7 repelling beads joined by 9 springs

Classical beads a to g move in three dimensions. Each of the springs ab, bc, bd, bf, cd, de, df, ef, eg has the energy r²/2, and each of the 21 pairs of beads adds 1/r, r being their distance. Springs can cross. Enclose the lowest energy E₀.

Bounds are rounded outwards (lower ones down, upper ones up), the best c down, and energies in other dimensions up. Gaps come from the printed bounds.

For any w > 0, 1/r ≥ m(w) − wr²/2 with m = (3/2)w^(1/3), and equality at w = 1/r³. Giving each pair a weight w leaves Σ m(w) plus a quadratic form in the positions, with the matrix Ω = L − L(w), where L is the springs' graph Laplacian and L(w) that of the weights. So Ω ⪰ 0 proves E₀ ≥ Σ m(w).

Equal weights. The degrees are 1, 4, 2, 4, 3, 3, 1, and det(λ − L) = λ(λ⁶ − 18λ⁵ + 125λ⁴ − 420λ³ + 702λ² − 540λ + 147). Its lowest nonzero root, 0.5972, must cover the eigenvalue 7w of L(w), so w = 0.08531 (rounded down) and E₀ ≥ 13.86.

Paths. There are 9, 8, 3, 1 pairs at graph distances D = 1, 2, 3, 4. Try w = c/D³. By Cauchy–Schwarz a pair's r² is at most D times the sum of r² along a shortest path, so it loads each spring there by c/D², shared equally among such paths. The loads, divided by c, are
ab: 1 + 3/4 + 1/9 + 1/16 = 1.9236
de: 1 + (5/2)/4 + 2/9 + (1/2)/16 = 1.8785
eg: 1 + 2/4 + 2/9 + 1/16 = 1.7847
bf: 1 + 2/4 + 1/9 + (1/2)/16 = 1.6424
bd ef: 1 + (3/2)/4 + 1/9 + (1/2)/16 = 1.5174
cd: 1 + (3/2)/4 + 1/9 = 1.4861
bc: 1 + (3/2)/4 = 1.375
df: 1 + (1/2)/4 = 1.125
Loads up to 1 keep Ω ⪰ 0, so c ≈ 0.5199. The unrounded c gives m ≈ 1.2061, 0.6031, 0.4020, 0.3015 and E₀ ≥ 17.18. Testing Ω directly allows c = 0.5929, for 17.95.

Free weights. E is convex in the Gram matrix of the beads, so its minimum in 6 dimensions is easy to find, and its unrounded distances give the best w, here rounded down.
pairs | D | r | w | m
ab | 1 | 1.282 | 0.474 | 1.1695
bc | 1 | 1.127 | 0.698 | 1.3306
bd | 1 | 1.138 | 0.679 | 1.3184
bf | 1 | 1.238 | 0.526 | 1.2108
cd | 1 | 1.122 | 0.707 | 1.3363
de | 1 | 1.282 | 0.474 | 1.1695
df | 1 | 0.960 | 1.12 | 1.5577
ef | 1 | 1.155 | 0.648 | 1.2980
eg | 1 | 1.222 | 0.548 | 1.2275
ac | 2 | 2.082 | 0.11 | 0.7187
ad | 2 | 2.419 | 0.0706 | 0.6200
af | 2 | 2.316 | 0.0804 | 0.6474
be | 2 | 2.209 | 0.0927 | 0.6789
ce | 2 | 2.392 | 0.073 | 0.6269
cf | 2 | 1.901 | 0.145 | 0.7880
dg | 2 | 2.467 | 0.0665 | 0.6077
fg | 2 | 2.314 | 0.0807 | 0.6482
ae | 3 | 3.417 | 0.025 | 0.4386
bg | 3 | 3.430 | 0.0247 | 0.4368
cg | 3 | 3.537 | 0.0225 | 0.4235
ag | 4 | 4.619 | 0.0101 | 0.3242
Ω has the diagonal 0.23, 1.506, 0.245, 0.883, 1.139, 0.4, 0.248, and exact elimination finds only the positive pivots 0.230, 0.302, 0.183, 0.1, 0.158, 0.002. So E₀ ≥ 18.577. Weights of 14 digits (<0.01 s) give 18.590030, and with the best of 150 descents in 3D,
18.590030 ≤ E₀ ≤ 18.590031.

Relative to the upper bound, the gap is 25% with equal weights, 7.6% with paths, 3.4% with the best c and under 0.0001% with free weights. The relaxed optimum spans 2 dimensions (numerically), with Σx² = 13.9, 1.96 along its principal axes. In a ground state the form ½ Σ Ω_ij x_i·x_j of the 14-digit weights can't exceed their gap, 1×10⁻⁶. Past its lowest 3, the eigenvalues of that Ω exceed 0.19, so the squared distances from a plane sum to at most 2×10⁻⁵. In 1D the best found is 20.179.